Density-matrix conditions for a seven-site cluster with nine bonds in the Hubbard model

The seven sites have one orbital each, and the nine bonds are 1–2–3–4–5, 1–4, 1–5, 1–6, 1–7 and 3–6. The Hamiltonian is H = −t Σ hᵢⱼ + U Σ nᵢ↑nᵢ↓, where hᵢⱼ = Σσ (c†ᵢσ cⱼσ + h.c.) hops along a bond. Here t = 1 and U = 12, so energies are in units of t.

We bound E₀, the lowest energy of this finite lattice model with four electrons and any spin, by minimizing ⟨H⟩ under conditions that every two-electron density matrix obeys. The dual solutions are verified in interval arithmetic.

Bounds are rounded outwards (lower ones down, upper ones up). Gaps, gains and their percentages come from the printed numbers, and those marked ≤ are rounded up.

The one-electron levels are −2.900, −0.910, −0.509, 0, 0.444, 1.306 and 2.569, so four free electrons close a shell below a gap of 0.401. The best determinant found, with Sᶻ = 1, gives E₀ ≤ −4.393 and a Lanczos vector of spin 0 over 441 determinants gives E₀ ≤ −5.434, a correlation energy of 1.041.

Averaged over spin rotations and the symmetry (2↔6), the one- and two-electron density matrices have 437 distinct entries, which fix ⟨H⟩ and are tied by ⟨Σnᵢ⟩ = 4 and ⟨c†c(Σnᵢ − 4)⟩ = 0. Condition D asks for ⟨A†A⟩ ≥ 0 for every combination A of products cc, which gives blocks of 28 singlet and 21 triplet pairs. Alone, it lets all 6 electron pairs take the ground state of two electrons with the one-body terms divided by 3. That energy is at least −1.5993 for a singlet and −1.2700 for a triplet, so E₀ ≥ 6×(−1.5993) = −9.5958. This puts 3.44 electrons in one orbital.

Q does the same for c†c†, and G for c†c less a constant, with 49 charge and 49 spin operators. T1 and T2 ask for ⟨A†A + AA†⟩ ≥ 0 with A made of ccc or of c†cc, in which three-electron terms cancel; T2 has 343 spin-½ and 147 spin-3/2 operators. Symmetry splits the blocks further.

conditions | largest block | seconds | E₀ ≥ | gap/correlation energy
DQ | 22 | 0.1 | −6.465 | 99%
DG | 37 | 0.2 | −5.768 | 32%
DQG | 37 | 0.2 | −5.731 | 29%
DQG + T1 | 76 | 0.5 | −5.682 | 24%
DQG + T2 terms within a bond | 48 | 0.3 | −5.725 | 28%
DQG + T2 terms on any two sites | 99 | 0.5 | −5.697 | 25%
DQG + T1 + T2 | 234 | 4.9 | −5.538 | 10%

The optima found violate the missing conditions by these lowest eigenvalues, for A with a unit vector of coefficients over distinct products of spin orbitals.

optimum | Q (singlet, triplet) | G (charge, spin) | T1 (spin ½, 3/2) | T2 (spin ½, 3/2)
D | −0.86, −0.86 | −0.74, −3.4 | −0.94, −0.94 | −3.4, −3.4
DQ | imposed | −0.13, −0.22 | −0.074, −0.048 | −0.25, −0.29
DG | −0.065, ≥ 0 | imposed | −0.077, ≥ 0 | −0.15, −0.028
DQG | imposed | imposed | −0.029, ≥ 0 | −0.075, −0.037
DQG + T1 | imposed | imposed | imposed | −0.047, −0.034

A most violated T2 operator at the DQG optimum has 3%, 53% and 44% of its weight on one, two and three sites. Of the 0.193 that T1 and T2 gain together, T1 alone brings 25% and T2 within bonds 3%. Taking one block out of DQG lowers its unrounded bound by 6.264 for D's singlets, 0.357 for G's spin block, 0.073 for G's charge block, 0.036 for Q's singlets and 0.022 for D's triplets, and by under 0.001 for Q's triplets. Some of the uncertified optimal moments compare with the symmetry-averaged trial state's as follows.

moment | DQ | DQG | all five | trial state
⟨n₁⟩ | 0.612 | 0.584 | 0.563 | 0.547
⟨n₂⟩ | 0.525 | 0.516 | 0.539 | 0.556
⟨n₃⟩ | 0.630 | 0.566 | 0.558 | 0.555
⟨n₄⟩ | 0.543 | 0.535 | 0.513 | 0.471
⟨n₅⟩ | 0.605 | 0.593 | 0.594 | 0.592
⟨n₁↑n₁↓⟩ | 0.005 | 0.012 | 0.014 | 0.014
⟨n₂↑n₂↓⟩ | 0.001 | 0.002 | 0.003 | 0.004
⟨n₃↑n₃↓⟩ | 0.003 | 0.006 | 0.008 | 0.010
⟨n₄↑n₄↓⟩ | 0.001 | 0.004 | 0.005 | 0.006
⟨n₅↑n₅↓⟩ | 0.001 | 0.003 | 0.004 | 0.004
⟨h₁₂⟩ | 0.473 | 0.521 | 0.506 | 0.474
⟨h₁₄⟩ | 0.881 | 0.705 | 0.719 | 0.745
⟨h₁₅⟩ | 0.820 | 0.665 | 0.652 | 0.632
⟨h₁₇⟩ | 0.745 | 0.709 | 0.700 | 0.683
⟨h₂₃⟩ | 0.954 | 0.815 | 0.818 | 0.853
⟨S₁·S₂⟩ | −0.045 | −0.042 | −0.036 | −0.031
⟨S₁·S₄⟩ | −0.223 | −0.126 | −0.122 | −0.127
⟨S₁·S₅⟩ | −0.186 | −0.110 | −0.111 | −0.114
⟨S₁·S₇⟩ | −0.082 | −0.061 | −0.049 | −0.023
natural occupation 1 | 1.904 | 1.777 | 1.748 | 1.712
natural occupation 2 | 1.492 | 1.211 | 1.251 | 1.409
natural occupation 3 | 0.296 | 0.579 | 0.547 | 0.479
natural occupation 4 | 0.096 | 0.167 | 0.195 | 0.183

As the electron number N varies, the first three rungs give these lower bounds.

N | best determinant | trial spin | E₀ ≤ | DQ | DG | DQG | last gap/correlation energy
2 | −4.19207 | 0 | −5.00261 | −5.00262 | −5.00262 | −5.00262 | ≤0.01%
3 | −4.445 | 1/2 | −5.346 | −5.951 | −5.500 | −5.487 | 16%
4 | −4.393 | 0 | −5.434 | −6.465 | −5.768 | −5.731 | 29%
5 | −3.875 | 1/2 | −4.925 | −6.592 | −5.662 | −5.571 | 62%
6 | −3.017 | 0 | −3.813 | −6.059 | −4.953 | −4.822 | 127%